A sum of squares for eight Majorana fermions with eight couplings

The γᵢ are Hermitian, with γᵢγⱼ + γⱼγᵢ = 2δᵢⱼ, and act on 16 states, of both fermion parities. A string is a Hermitian product such as iγ₁γ₂, and squares to 1. Enclose the lowest eigenvalue E₀ of
  (a) H = −iγ₁γ₃ + 2iγ₁γ₆ + γ₁γ₂γ₃γ₇ + γ₁γ₃γ₅γ₈ − γ₁γ₄γ₆γ₈ + γ₂γ₃γ₄γ₈ + 3γ₃γ₄γ₇γ₈ − 2γ₄γ₅γ₆γ₈
  (b) H = −2iγ₁γ₃ − 2iγ₁γ₆ − γ₁γ₂γ₃γ₇ − 2γ₁γ₃γ₅γ₈ − 2γ₁γ₄γ₆γ₈ + 2γ₂γ₃γ₄γ₈ + 2γ₃γ₄γ₇γ₈ + γ₄γ₅γ₆γ₈

Bounds are rounded outwards (lower ones down, upper ones up). Unless stated otherwise, percentages come from the rounded numbers as printed.

(a) Giving each term its own lowest eigenvalue, E₀ ≥ −12. The aim is to write the energy as a constant plus squares A†A, whose means cannot be negative. Take
  A₁ = 4 + 10iγ₁γ₆ − 2iγ₄γ₈ − 2iγ₂γ₃γ₆γ₇ − 4iγ₁γ₄γ₅γ₈ − 2iγ₃γ₅γ₆γ₈ + γ₃γ₄γ₅γ₆
    A₁†A₁ = 145 + 80iγ₁γ₆ − 20iγ₄γ₈ − 40γ₁γ₄γ₆γ₈ + 40γ₁γ₂γ₃γ₇ − 80γ₄γ₅γ₆γ₈ + 40γ₁γ₃γ₅γ₈ + 16γ₁γ₂γ₃γ₄γ₅γ₆γ₇γ₈ − 8γ₂γ₅γ₇γ₈ − 16γ₁γ₃γ₄γ₆
  A₂ = 10γ₁γ₄γ₆γ₈ − 3iγ₃γ₄γ₆γ₈ + 3γ₁γ₂γ₃γ₆ + 9γ₁γ₃γ₆γ₇
    A₂†A₂ = 199 − 60iγ₁γ₃ + 60γ₂γ₃γ₄γ₈ + 180γ₃γ₄γ₇γ₈
  A₃ = 6 + 5iγ₄γ₈ + 4γ₁γ₃γ₄γ₆ + 2γ₂γ₅γ₇γ₈
    A₃² = 81 + 60iγ₄γ₈ + 48γ₁γ₃γ₄γ₆ + 24γ₂γ₅γ₇γ₈ + 16γ₁γ₂γ₃γ₄γ₅γ₆γ₇γ₈
Let W = 3A₁†A₁ + 2A₂†A₂ + A₃², and compare it with the energy term by term:
operator | coefficient in W | in 120H
iγ₁γ₃ | 2·(−60) = −120 | −120
iγ₁γ₆ | 3·80 = 240 | 240
γ₁γ₂γ₃γ₇ | 3·40 = 120 | 120
γ₁γ₃γ₅γ₈ | 3·40 = 120 | 120
γ₁γ₄γ₆γ₈ | 3·(−40) = −120 | −120
γ₂γ₃γ₄γ₈ | 2·60 = 120 | 120
γ₃γ₄γ₇γ₈ | 2·180 = 360 | 360
γ₄γ₅γ₆γ₈ | 3·(−80) = −240 | −240
iγ₄γ₈ | 3·(−20) + 60 = 0 | 0
γ₁γ₂γ₃γ₄γ₅γ₆γ₇γ₈ | 3·16 + 16 = 64 | 0
γ₂γ₅γ₇γ₈ | 3·(−8) + 24 = 0 | 0
γ₁γ₃γ₄γ₆ | 3·(−16) + 48 = 0 | 0
1 | 3·145 + 2·199 + 81 = 914 | 0
So 120H = W − 914 − 64γ₁γ₂γ₃γ₄γ₅γ₆γ₇γ₈. As ⟨W⟩ ≥ 0 and no string's mean exceeds 1 in size, E₀ ≥ (−914 − 64)/120 = −8.15.

For an upper bound, start from the state with γ₁γ₂γ₃γ₇ = γ₁γ₃γ₅γ₈ = γ₃γ₄γ₇γ₈ = −1, γ₄γ₅γ₆γ₈ = 1. With c = cos θ and s = sin θ, U = exp(iθG/2) has U†PU = cP + i·sPG if P anticommutes with G. Apply U in turn for
  G = γ₃γ₅γ₆γ₈, c₁ = 15/17, s₁ = −8/17
  G = iγ₂γ₇, c₂ = 24/25, s₂ = −7/25
  G = γ₁γ₄γ₇γ₈, c₃ = 24/25, s₃ = −7/25
  G = iγ₁γ₅, c₄ = 40/41, s₄ = 9/41
Only products of the fixed strings have nonzero means in the starting state, so ⟨iγ₁γ₃⟩ = −c₂s₃c₄ = 1344/5125, ⟨iγ₁γ₆⟩ = s₁c₃c₄ = −1536/3485, ⟨γ₁γ₂γ₃γ₇⟩ = −c₁c₄ = −600/697, ⟨γ₁γ₃γ₅γ₈⟩ = −c₁ = −15/17, ⟨γ₁γ₄γ₆γ₈⟩ = c₁s₄ = 135/697, ⟨γ₂γ₃γ₄γ₈⟩ = s₂ = −7/25, ⟨γ₃γ₄γ₇γ₈⟩ = −c₂c₃ = −576/625, ⟨γ₄γ₅γ₆γ₈⟩ = c₁c₄ = 600/697. This gives ⟨H⟩ = −1344/5125 + 2·(−1536/3485) − 600/697 − 15/17 − 135/697 − 7/25 + 3·(−576/625) − 2·(600/697) ≤ −7.8470.

Hence −8.15 ≤ E₀ ≤ −7.8470, a gap of 3.9% of the trial energy's depth below the spectrum's mean (at 0). Numerically (uncertified) E₀ ≈ −8.0280, so the upper bound has 60% of the slack. Of the unrounded lower bound's slack in the ground state, in shares rounded to add up, the squares in turn hold 36%, 14%, 50%, and the leftover terms 0%.

(b) Term by term, E₀ ≥ −14. Take
  A₁ = 10 − 6iγ₁γ₃ + 6γ₂γ₃γ₄γ₈ + 6γ₃γ₄γ₇γ₈ − iγ₃γ₄γ₆γ₈
    A₁†A₁ = 209 − 120iγ₁γ₃ + 120γ₂γ₃γ₄γ₈ + 120γ₃γ₄γ₇γ₈ − 12γ₁γ₄γ₆γ₈ − 12iγ₂γ₆ + 12iγ₆γ₇
  A₂ = 9 − 3γ₁γ₂γ₃γ₇ − 6γ₁γ₄γ₆γ₈ − iγ₁γ₂γ₄γ₈ + iγ₁γ₄γ₇γ₈ + 2γ₁γ₃γ₄γ₆
    A₂†A₂ = 132 − 54γ₁γ₂γ₃γ₇ − 108γ₁γ₄γ₆γ₈ + 36γ₁γ₃γ₄γ₆ − 12γ₂γ₄γ₆γ₇ + 12iγ₂γ₆ − 12iγ₆γ₇
  A₃ = 10 − 6iγ₁γ₆ − 6γ₁γ₃γ₅γ₈ + 3γ₄γ₅γ₆γ₈
    A₃² = 181 − 120iγ₁γ₆ − 120γ₁γ₃γ₅γ₈ + 60γ₄γ₅γ₆γ₈ − 36γ₁γ₃γ₄γ₆
Let W = A₁†A₁ + A₂†A₂ + A₃²:
operator | in W | in 60H
iγ₁γ₃ | −120 | −120
iγ₁γ₆ | −120 | −120
γ₁γ₂γ₃γ₇ | −54 | −60
γ₁γ₃γ₅γ₈ | −120 | −120
γ₁γ₄γ₆γ₈ | −12 − 108 = −120 | −120
γ₂γ₃γ₄γ₈ | 120 | 120
γ₃γ₄γ₇γ₈ | 120 | 120
γ₄γ₅γ₆γ₈ | 60 | 60
iγ₂γ₆ | −12 + 12 = 0 | 0
iγ₆γ₇ | 12 − 12 = 0 | 0
γ₁γ₃γ₄γ₆ | 36 − 36 = 0 | 0
γ₂γ₄γ₆γ₇ | −12 | 0
1 | 209 + 132 + 181 = 522 | 0
So 60H = W − 522 − 6γ₁γ₂γ₃γ₇ + 12γ₂γ₄γ₆γ₇. Thus E₀ ≥ (−522 − 6 − 12)/60 = −9.

For an upper bound, start from the state with iγ₁γ₃ = iγ₄γ₆ = iγ₂γ₇ = 1, iγ₅γ₈ = −1. Apply U in turn for
  G = γ₁γ₂γ₄γ₈, c₁ = 21/29, s₁ = −20/29
  G = γ₁γ₄γ₇γ₈, c₂ = 21/29, s₂ = 20/29
  G = iγ₁γ₅, c₃ = 4/5, s₃ = −3/5
  G = γ₃γ₅γ₆γ₈, c₄ = 12/13, s₄ = −5/13
Then ⟨iγ₁γ₃⟩ = c₁c₂c₃c₄ = 21168/54665, ⟨iγ₁γ₆⟩ = −s₄ = 5/13, ⟨γ₁γ₂γ₃γ₇⟩ = c₃c₄ = 48/65, ⟨γ₁γ₃γ₅γ₈⟩ = c₄ = 12/13, ⟨γ₁γ₄γ₆γ₈⟩ = −s₃ = 3/5, ⟨γ₂γ₃γ₄γ₈⟩ = s₁ = −20/29, ⟨γ₃γ₄γ₇γ₈⟩ = −c₁s₂ = −420/841, ⟨γ₄γ₅γ₆γ₈⟩ = −c₃c₄ = −48/65. This gives ⟨H⟩ = −2·(21168/54665) − 2·(5/13) − 48/65 − 2·(12/13) − 2·(3/5) + 2·(−20/29) + 2·(−420/841) − 48/65 ≤ −8.4448.

Hence −9 ≤ E₀ ≤ −8.4448, a gap of 6.6% of the trial energy's depth below the spectrum's mean (at 0). Numerically E₀ ≈ −8.7132, so the lower bound has 52% of the slack. The squares hold 18%, 26%, 31%, and the leftover terms 25%.